Building the Kantorovich potential of three electrons on 13 sites of a diamond lattice

A finite lattice model has three electrons, at most two per site. With coordinates in units of 1/√3, the sites are A (4,0,0), B (5,1,1), C (6,0,2), D (4,2,2), E (3,1,3), F (0,0,4), G (2,2,4), H (4,4,4), J (1,1,5), K (3,3,5), L (2,0,6), M (2,4,6), P (1,3,7). The softened Coulomb pair energy 300/√(r² + 4) is rounded to w = 134, 116, 108, 98, 93, 87, 83, 78, 76, 72, 70, 67, 63, 62, 58 at squared distances r² = 1, 8/3, 11/3, 16/3, 19/3, 8, 9, 32/3, 35/3, 40/3, 43/3, 16, 56/3, 59/3, 67/3. A pair on one site has w = 150. The mean occupations are ρ = A 0.4, B 0.4, C 0.2, D 0.2, E 0.2, F 0.2, G 0.2, H 0.2, J 0.2, K 0.2, L 0.2, M 0.2, P 0.2. A plan is a mixture of configurations (lists of occupied sites) with these means, and V is the least mean repulsion of any plan. No quantum state with these occupations has less.

The pair energies are
    A   B   C   D   E   F   G   H   J   K   L   M   P
A 150 134 116 116 108  78  87  78  76  76  72  63  58
B     150 134 134 116  76  93  93  78  87  76  70  63
C         150 116 108  72  87  87  76  83  78  67  62
D             150 134  87 116 116  93 108  87  87  76
E                 150 108 134 108 116 116 108  93  87
F                     150 116  78 134  93 116  87  93
G                         150 116 134 134 116 116 108
H                             150  93 134  87 116  93
J                                 150 116 134 108 116
K                                     150 108 134 116
L                                         150  98 108
M                                             150 134
P                                                 150

Given any potential u on the sites, call a configuration's repulsion minus its sum of u its net energy. If c is the lowest of the 442 net energies, averaging gives V ≥ c + Σ u_i ρ_i. Start from u = 0. The lowest configuration is CFM, so V ≥ c = 72 + 67 + 87 = 226.

If every lowest configuration has at most k electrons in a set S, but ρ(S) > k, raising u on S by δ gains δ(ρ(S) − k), until a fuller configuration ties. Each step scans many sets for an S with a large gain. It lists the configurations that are lowest, then one that ties with them soonest and its present net energy.
1. S = DEGJK has ρ = 1 but gets none from CFM. AFK has 1 there, at 247, so δ = 21. Now u = (0, 0, 0, 21, 21, 0, 21, 0, 21, 21, 0, 0, 0), c = 226, V ≥ 247.
2. S = BEGL has ρ = 1 but gets none from AFK, AHJ, AJK, AJM, CFM. AEP has 1 there, at 253 − 21 = 232, so δ = 6. Now u = (0, 6, 0, 21, 27, 0, 27, 0, 21, 21, 6, 0, 0), c = 226, V ≥ 253.
3. S = ABCDEFGJL has ρ = 2.2 but gets 2 from AEP, AFK, AGP, AHJ, AJK, AJM, BFP, CFM. AGL has 3 there, at 275 − 27 − 6 = 242, so δ = 16. Now u = (16, 22, 16, 37, 43, 16, 43, 0, 37, 21, 22, 0, 0), c = 194, V ≥ 256.2.
4. S = DEGHKM has ρ = 1.2 but gets at most 1 from AEP, AFK, AGL, AGP, AHJ, AJK, AJM, BFP, CFM. AEM has 2 there, at 264 − 16 − 43 = 205, so δ = 11. Now u = (16, 22, 16, 48, 54, 16, 54, 11, 37, 32, 22, 11, 0), c = 183, V ≥ 258.4.
5. S = BDEGHK has ρ = 1.4 but gets at most 1 from AEM, AEP, AFK, AGL, AGP, AHJ, AJK, AJM, CFM. BFK has 2 there, at 256 − 22 − 16 − 32 = 186, so δ = 3. Now u = (16, 25, 16, 51, 57, 16, 57, 14, 37, 35, 22, 11, 0), c = 180, V ≥ 259.6.
6. S = DHKLMP has ρ = 1.2 but gets 1 from AEM, AEP, AFK, AGL, AGP, AHJ, AJK, BFK. ADP has 2 there, at 250 − 16 − 51 = 183, so δ = 3. Now u = (16, 25, 16, 54, 57, 16, 57, 17, 37, 38, 25, 14, 3), c = 177, V ≥ 260.2.
7. S = BCDEGH has ρ = 1.4 but gets at most 1 from ADP, AEM, AEP, AFK, AGL, AGP, AHJ, AJK, AKL, BFK, DFM. BGL has 2 there, at 285 − 25 − 57 − 25 = 178, so δ = 1. Now u = (16, 26, 17, 55, 58, 16, 58, 18, 37, 38, 25, 14, 3), c = 176, V ≥ 260.6.
8. S = BCHMP has ρ = 1.2 but gets at most 1 from ADP, AEM, AEP, AGL, AGP, AHJ, BFK, BGL, CDJ, DFM. BFM has 2 there, at 233 − 26 − 16 − 14 = 177, so δ = 1. Now u = (16, 27, 18, 55, 58, 16, 58, 19, 37, 38, 25, 15, 4), c = 175, V ≥ 260.8.
9. S = CHKLMP has ρ = 1.2 but gets 1 from ADP, AEM, AEP, AGP, AHJ, BFK, BFM, BGL, BGP, CDJ, DFM. CFK has 2 there, at 248 − 18 − 16 − 38 = 176, so δ = 1. Now u = (16, 27, 19, 55, 58, 16, 58, 20, 37, 39, 26, 16, 5), c = 174, V ≥ 261.

No set is short now, yet the lowest configurations still can't be mixed into ρ. Maximizing over all potentials at once, a linear program, gives u = (38, 53, 42, 59, 60, 14, 58, 25, 32, 37, 22, 14, 1), c = 152 and V ≥ 261.2. Its lowest configurations do yield a plan, which attains that bound:
probability | configuration | repulsion | sum of u
0.2 | AEM | 108 + 63 + 93 = 264 | 112
0.2 | AHL | 78 + 72 + 87 = 237 | 85
0.2 | BFK | 76 + 87 + 93 = 256 | 104
0.2 | BGP | 93 + 63 + 108 = 264 | 112
0.2 | CDJ | 116 + 76 + 93 = 285 | 133
Hence V = 0.2·264 + 0.2·237 + 0.2·256 + 0.2·264 + 0.2·285 = 261.2, which is 202.92 below the mean field, ½Σ_ij w_ij ρ_i ρ_j = 464.12. Relative to that 202.92, the gap was 17% initially, 4.0% after step 2, 0.79% after step 5, 0.30% after step 7 and 0.099% after step 9.

Since c doesn't depend on ρ, the same u is a tangent bound for every other density:
charge moved | tangent bound | exact | an optimal plan
0.2 from C to E | 261.2 + 0.2·18 = 264.8 | 269.8 | 0.2 AEM + 0.2 AHJ + 0.2 BFK + 0.2 BGL + 0.2 DEP
0.2 from E to L | 261.2 − 0.2·38 = 253.6 | 254.8 | 0.2 ADP + 0.2 AHJ + 0.2 BGL + 0.2 BLM + 0.2 CFK
0.2 from H to A | 261.2 + 0.2·13 = 263.8 | 264.6 | 0.2 ACJ + 0.2 ADP + 0.2 AEM + 0.2 BFK + 0.2 BGL
0.2 from M to L | 261.2 + 0.2·8 = 262.8 | 263.2 | 0.2 AEP + 0.2 AHL + 0.2 BFK + 0.2 BGL + 0.2 CDJ